Temple and Schur bounds for Mn₅ as a 5-site fragment of the triangular lattice

All 5 sites are Mn³⁺ (s = 2). H = Σ J Sᵢ·Sⱼ over 5 bonds (model values, cm⁻¹):
J = 25 on 4–5
J = 20 on 1–3, 1–4, 2–5, 3–4
Bound E(S), the lowest energy of total spin S, and find the ground state's spin.

Bounds are rounded outwards (lower ones down, upper ones up), and the squared elements w and the terms of Schur's sum are rounded up. Errors and differences come from the printed numbers.

With S(…) summing spins, H is H₀ = 20 S₁·S₃ + 20 S(1,3,5)·S₄ plus V = 20 S₂·S₅ + 5 S₄·S₅. If S(1,3), S(1,3,5) and S(1,3,4,5) have spins a, b and c, H₀ has Kambe's levels ε = 10 a(a+1) − 10 b(b+1) + 10 c(c+1) − 180. Piece by piece,
  5 S₅·S(2,4) ≥ −5×2×(4 + 1) = −50
  15 S₂·S₅ ≥ −15×2×(2 + 1) = −90
Pairs in several pieces get their full J: 15 + 5 = 20 on 2–5. So V ≥ −50 − 90 = −140.

By Weyl, a sector's nth level is at least its nth ε − 140; ρ is this bound for n = 2. Its first Kambe state has ⟨H⟩ = η ≥ E, where each bond of V adds J × projection factors × the dot product of the groups it joins. V's squared elements w to other states follow from 6j symbols, and only nonzero ones are listed. Temple gives E ≥ η − Σw/(ρ − η) if η < ρ. The Schur complement gives E ≥ L if L < ρ and Σ w/(ε − 140 − L) ≤ η − L.

S = 0, 16 multiplets: (a, b, c) = (2, 4, 2) at ε = −260, (1, 3, 2) at −220, (3, 4, 2) at −200, (0, 2, 2) at −180, …
  η = −260 + 20×(5/6)×(−6) + 5×(1/2)×(−10) = −385, and ρ = −360.
  To (2, 3, 2) at −180: w = (20 − 5)²×9/7 < 289.3
  Temple: E ≥ −385 − 289.3/25 ≥ −396.58.
  Schur: L = −389.19 works, as 289.3/69.19 ≤ 4.182 ≤ 4.19.

S = 1, 45 multiplets: (a, b, c) = (1, 3, 1) at ε = −260, (2, 4, 2) at −260, (3, 5, 3) at −240, (0, 2, 1) at −220, …
  η = −260 + 20×(4/3)×(−3) + 5×(2/3)×(−8) = −1100/3, between −366.667 and −366.666. The lowest ε is degenerate, so Weyl's E ≥ −400 stands.

S = 2, 65 multiplets: (a, b, c) = (1, 3, 1) at ε = −260, (2, 4, 2) at −260, (0, 2, 0) at −240, (3, 5, 3) at −240, …
  η = −260 + 20×(4/3)×(−1) + 5×(2/3)×(−8) = −940/3, between −313.334 and −313.333. The lowest ε is degenerate, so Weyl's E ≥ −400 stands.

S = 3, 70 multiplets: (a, b, c) = (1, 3, 1) at ε = −260, (2, 4, 2) at −260, (3, 5, 3) at −240, (0, 2, 1) at −220, …
  η = −260 + 20×(4/3)×2 + 5×(2/3)×(−8) = −700/3, between −233.334 and −233.333. The lowest ε is degenerate, so Weyl's E ≥ −400 stands.

Diagonalization certifies −387.2579 ≤ E(0) ≤ −387.2578. Errors from that upper end, relative to η − E ≈ −385 + 387.2578 = 2.2578, with Schur and Ritz keeping the lowest Kambe states exactly:
  Weyl: ≥ −400 (564%)
  Temple: ≥ −396.58 (413%)
  1 to 3 states: ≥ −389.19 (86%), ≤ −385 (100%)
  5 states: ≥ −387.314 (2.5%), ≤ −387.188 (3.1%)
  10 states: ≥ −387.2592 (0.062%), ≤ −387.2560 (0.080%)
Second-order perturbation theory, −385 − 289.3/80 ≈ −388.62, is too low by 60% of η − E.

For other spins Weyl gives E(4) ≥ −400 from (2, 4, 2), E(5) ≥ −380 from (3, 5, 3), E(6) ≥ −340 from (4, 6, 4), and no less for the rest. Schur improves that to E(4) ≥ −380.01. That leaves S = 0, 1, 2 and 3 open. With every sector diagonalized, E(0) ≤ −387.2578 and any other spin has E ≥ −378.547, so 0 is lowest, by at least 8.7108 cm⁻¹.